Cutting a C₁₃H₁₃ radical with one hexagon into fragments: lower bounds in the extended Hubbard model

The molecule is C₁₃H₁₃, with the SMILES [CH2]c1cccc(C=CC=C)c1C=C. Its 13 carbons, numbered in that order, have one π orbital each, and the 13 bonds are 1–2–…–10, 11–12–13, 2–11 and 6–11. The Hamiltonian is H = −t Σ hᵢⱼ + U Σ nᵢ↑nᵢ↓ + V Σ (nᵢ − 1)(nⱼ − 1), where hᵢⱼ = Σσ (c†ᵢσ cⱼσ + h.c.) hops along a bond. Here t = 1, U = 4 and V = 1 on the bonds, so energies are in units of t.

We bound E₀, the lowest energy of this finite lattice model with 13 π electrons, using interacting pieces of at most six atoms.

Bounds are rounded outwards (lower ones down, upper ones up, after a tiny safety margin that can shift even round values). Gaps and percentages come from the printed numbers.

From above, the best determinant found gives −7.457 and a matrix-product state of bond dimension 200 gives E₀ ≤ −8.722, with a hopping energy of −13.7. For a lower bound, put xᵢ = nᵢ − 1 and qᵢ = xᵢ²/2. Since Σxᵢ = 0, the on-site terms equal 4Σqᵢ. If H is cut into pieces, E₀ is at least the sum of their lowest eigenvalues, each taken over all electron numbers N and spins S (Anderson's bound).

Start with the bonds. Each term is shared equally among those of the 13 pieces that contain it. Like pieces share a row.

piece | how many | N, S | energy ≥
−h₁₂ + 4q₁ + (4/3)q₂ + x₁x₂ | 1 | 2, 0 | −1.3334
−h₂₃ + (4/3)q₂ + 2q₃ + x₂x₃ | 4 | 2, 0 | −1.6943
−h₂,₁₁ + (4/3)(q₂ + q₁₁) + x₂x₁₁ | 2 | 2, 0 | −1.8403
−h₃₄ + 2(q₃ + q₄) + x₃x₄ | 4 | 2, 0 | −1.5616
−h₉,₁₀ + 2q₉ + 4q₁₀ + x₉x₁₀ | 2 | 2, 0 | −1.2361

So E₀ ≥ −1.3334 − 4×1.6943 − 2×1.8403 − 4×1.5616 − 2×1.2361 = −20.5098. The pieces' ground states disagree: ⟨q₂⟩ is 0.154 in {1, 2} but 0.229 in {2, 11} (the trial state has 0.157). Moving a little of a term to the piece where it contributes the higher energy raises the sum.

The next table tunes the shares, then adds a free-electron piece that spans the whole graph (its minimum is −Σ|one-electron levels|), and then lets overlapping pieces trade terms Sᵢ·Sⱼ, xᵢxⱼ and longer hops that cancel in the sum. A piece that lies inside a larger one is dropped. A linking piece is a bond that those rings miss, with its neighbours if that makes at most six.

pieces | how many | atoms in each | equal | tuned | free piece | trades | gap/hopping energy | seconds
bonds | 13 | 2 | −20.51 | −20.31 | −14.20 | −14.20 | 40% | 1.5
stars (an atom and its neighbours) | 10 | 3–4 | −11.86 | −10.11 | −10.11 | −10.05 | 9.7% | 2.3
connected triples | 16 | 3 | −13.09 | −11.40 | −11.04 | −10.97 | 16% | 3.7
hexagons with linking pieces | 6 | 4–6 | −11.28 | −9.57 | −9.57 | −9.43 | 5.2% | 12
connected sets of four | 23 | 4 | −13.24 | −9.90 | −9.90 | −9.63 | 6.6% | 21
bonds with all their neighbours | 10 | 4–6 | −11.90 | −9.69 | −9.69 | −9.39 | 4.9% | 19

For the bonds with all their neighbours, the three steps remove 70%, 0% and 9% of the equal shares' gap.

Here is a whole certificate on the hexagons with linking pieces, with the shares from the column “tuned” rounded. A piece's slack is its mean in the trial state less its bound.

piece | copies | N, S | energy ≥ | slack
−h₁₂ − 0.6(h₂₃ + h₂,₁₁) + 4q₁ + 3.8q₂ + 0.1q₃ + x₁x₂ + 0.4x₂x₃ + 0.3x₂x₁₁ | 1 | 4, 1 | −1.563 | 0.139
−0.4h₂₃ − (h₃₄ + h₄₅) − 0.5h₅₆ + 3.9q₃ + 4q₄ + 3.6q₅ + 0.1q₆ + 0.6x₂x₃ + x₃x₄ + x₄x₅ + 0.4x₅x₆ | 1 | 5, 1/2 | −2.148 | 0.145
−0.4(h₂,₁₁ + h₆,₁₁) − (h₁₁,₁₂ + h₁₂,₁₃) + 0.2q₂ + 0.1q₆ + 3.9q₁₁ + 4(q₁₂ + q₁₃) + 0.7x₂x₁₁ + 0.5x₆x₁₁ + x₁₁x₁₂ + x₁₂x₁₃ | 1 | 5, 1/2 | −2.000 | 0.193
−0.5(h₅₆ + h₇₈) − h₆₇ − 0.6h₆,₁₁ + 0.4q₅ + 3.8q₆ + 4.6q₇ + 0.8q₈ + 0.1q₁₁ + 0.6x₅x₆ + x₆x₇ + 0.5x₆x₁₁ + 1.1x₇x₈ | 1 | 5, 1/2 | −1.908 | 0.326
0.1(q₇ + q₈) | 1 | 2, 0 or 2, 1 | −0.001 | 0.026
−0.5h₇₈ − (h₈₉ + h₉,₁₀) − 0.7q₇ + 3.1q₈ + 4(q₉ + q₁₀) − 0.1x₇x₈ + x₈x₉ + x₉x₁₀ | 1 | 3, 1/2 or 5, 1/2 | −2.012 | 0.080

So E₀ ≥ −1.563 − 2.148 − 2.000 − 1.908 − 0.001 − 2.012 = −9.632. The slacks add up to 0.909, which is this certificate's gap up to rounding, and 36% of that lies in the piece on {5, 6, 7, 8, 11}. The best entry in the table of all the cuts gives −9.39 ≤ E₀ ≤ −8.722.